The occupation of 8a₁ in H₃CS⁻ from density matrices under an energy cap

H₃CS⁻ has C–S in that order along the threefold axis z, and one H in the yz plane. It has C–H = 1.12 Å, C–S = 1.83 Å and ∠HCS = 114°. Ĥ is the Coulomb Hamiltonian of 10 electrons (16 more are frozen) in 8 orbitals: 2e⁴ 7a₁² 3e⁴ of Hartree–Fock (RHF) in aug-cc-pVDZ, and the lowest 3 of the 4 virtual combinations closest to the STO-3G space. Its rounded integrals define a finite-basis problem, not the continuum one. Energies are in mEh, with totals counted from E(RHF) = −437.151 Eh. The Fock levels are 2e −358 (50% on C), 7a₁ −239 (56% on S), 3e −85 (95% on S), 8a₁ 632 (56% on S) and 4e 806. Percentages are uncertified weights of orbitals on sets of like atoms and, below, of vectors in excitations i → a of the RHF determinant (only the largest are listed).

ψ is the lowest of 606 ¹A′ states (in Cs), and A is the occupation of 8a₁, the number of electrons in that orbital. Operators are projected on these states. Enclose ⟨A⟩ in ψ by semidefinite programs over the 583 elements of the one- and two-electron density matrices, given the electron number N, the spin S and an upper bound U on the energy. Bounds are rounded outwards. Widths are taken from the printed bounds; other table entries, intermediate steps and diagnostics use unrounded values.

The one-electron matrix of A has the rounded eigenvalues 0 (×7), 1. Filling the unrounded ones from either end with 5 pairs gives A₋ = 0 ≤ A ≤ A₊ = 2. Every state has ⟨O†O⟩ ≥ 0 for O ~ aa (D), a†a† (Q) and a†a (G), and ⟨O†O + OO†⟩ ≥ 0 for aaa (T1) and a†aa (T2). For O ~ a†a that keep its spin and spatial symmetry, the eigenstate ψ also obeys 13 Brillouin equations ⟨[Ĥ, O]⟩ = 0 (B) and, being the lowest, stability, ⟨[O†, [Ĥ, O]]⟩ ≥ 0 (St). So ⟨A⟩ lies between the extremes of A over all density matrices that pass these tests and have ⟨Ĥ⟩ ≤ U; no gap is needed. With U = −39.80, from full CI, verified dual solutions give these intervals, whose widths are in units of 0.0204, the distance from RHF's 0 to the uncertified true 0.0204:
conditions | largest block | seconds | energy ≥ | ⟨A⟩ | width
D and occupations ≤ 2 | 21 | 0.21 | −3528 | [A₋, A₊] | 98
DQ | 21 | 0.43 | −142 | [A₋, 0.46] | 23
DQG | 34 | 0.77 | −44.6 | [0.005, 0.056] | 2.5
DQG + B | 34 | 0.76 | −44.6 | [0.005, 0.056] | 2.5
DQG + T1 + T2 | 260 | 26 | −39.861 | [0.0178, 0.0234] | 0.27
DQG + T1 + T2 + B | 260 | 26 | −39.861 | [0.0178, 0.0234] | 0.27

B removes under 3% of the DQG width. It cannot raise the energy bound, since the relaxed set is closed under orbital rotations. T1 and T2 take the distance from that bound to U from 4.8 to 0.061, for which a square-root law predicts a width of 0.051×√(0.061/4.8) ≈ 0.0057; it is 0.0056. Keeping occupations between 0 and 2, DQG + B gives [0.003, 0.068] without D, [0.002, 0.096] without Q and [A₋, 0.46] without G.

On states of this N and S, with the squares O†O sorted by O's spin, the DQG certificates read, with rounded multipliers, A − 0.005 ⪰ 0.00116(U − Ĥ) + squares, whose mean in ψ includes 54% from singlet G, 13% from singlet Q and 12% from triplet Q; and 0.056 − A ⪰ 0.00442(U − Ĥ) + squares, whose mean in ψ includes 56% from singlet G, 21% from singlet Q and 9.7% from triplet G. DQG's extreme one-electron density matrices (uncertified) differ most in:
element | of A | at the minimum | in ψ | at the maximum
8a₁ | 1 | 0.006 | 0.020 | 0.056
7a₁ | 0 | 1.994 | 1.980 | 1.952
7a₁–8a₁ | 0 | 0.002 | 0.008 | 0.019
3e–4e | 0 | 0.002 | 0.006 | 0.007
The minimum has |⟨[Ĥ, O]⟩| = 4.2 for the rotation of 7a₁ into 8a₁, and a violated doublet T2 condition, led by a†(4e) a(2e) a(4e). The maximum has |⟨[Ĥ, O]⟩| = 8.7 for the rotation of 7a₁ into 8a₁, and a violated doublet T2 condition, led by a†(4e) a(2e) a(4e).

Looser caps give these intervals, beside the extremes over genuine states under the same cap:
cap U | all ¹A′ states (uncertified) | DQG | DQG + B | DQG + B + St
none | – | [A₋, A₊] | [A₋, A₊] | [A₋, A₊]
0 (RHF) | [0.00, 0.16] | [A₋, 0.18] | [A₋, 0.18] | [A₋, 0.18]
−38.9 (CISD) | [0.011, 0.032] | [0.004, 0.060] | [0.004, 0.060] | [0.004, 0.060]
−39.80 (full CI) | [0.0195, 0.0212] | [0.005, 0.056] | [0.005, 0.056] | [0.005, 0.056]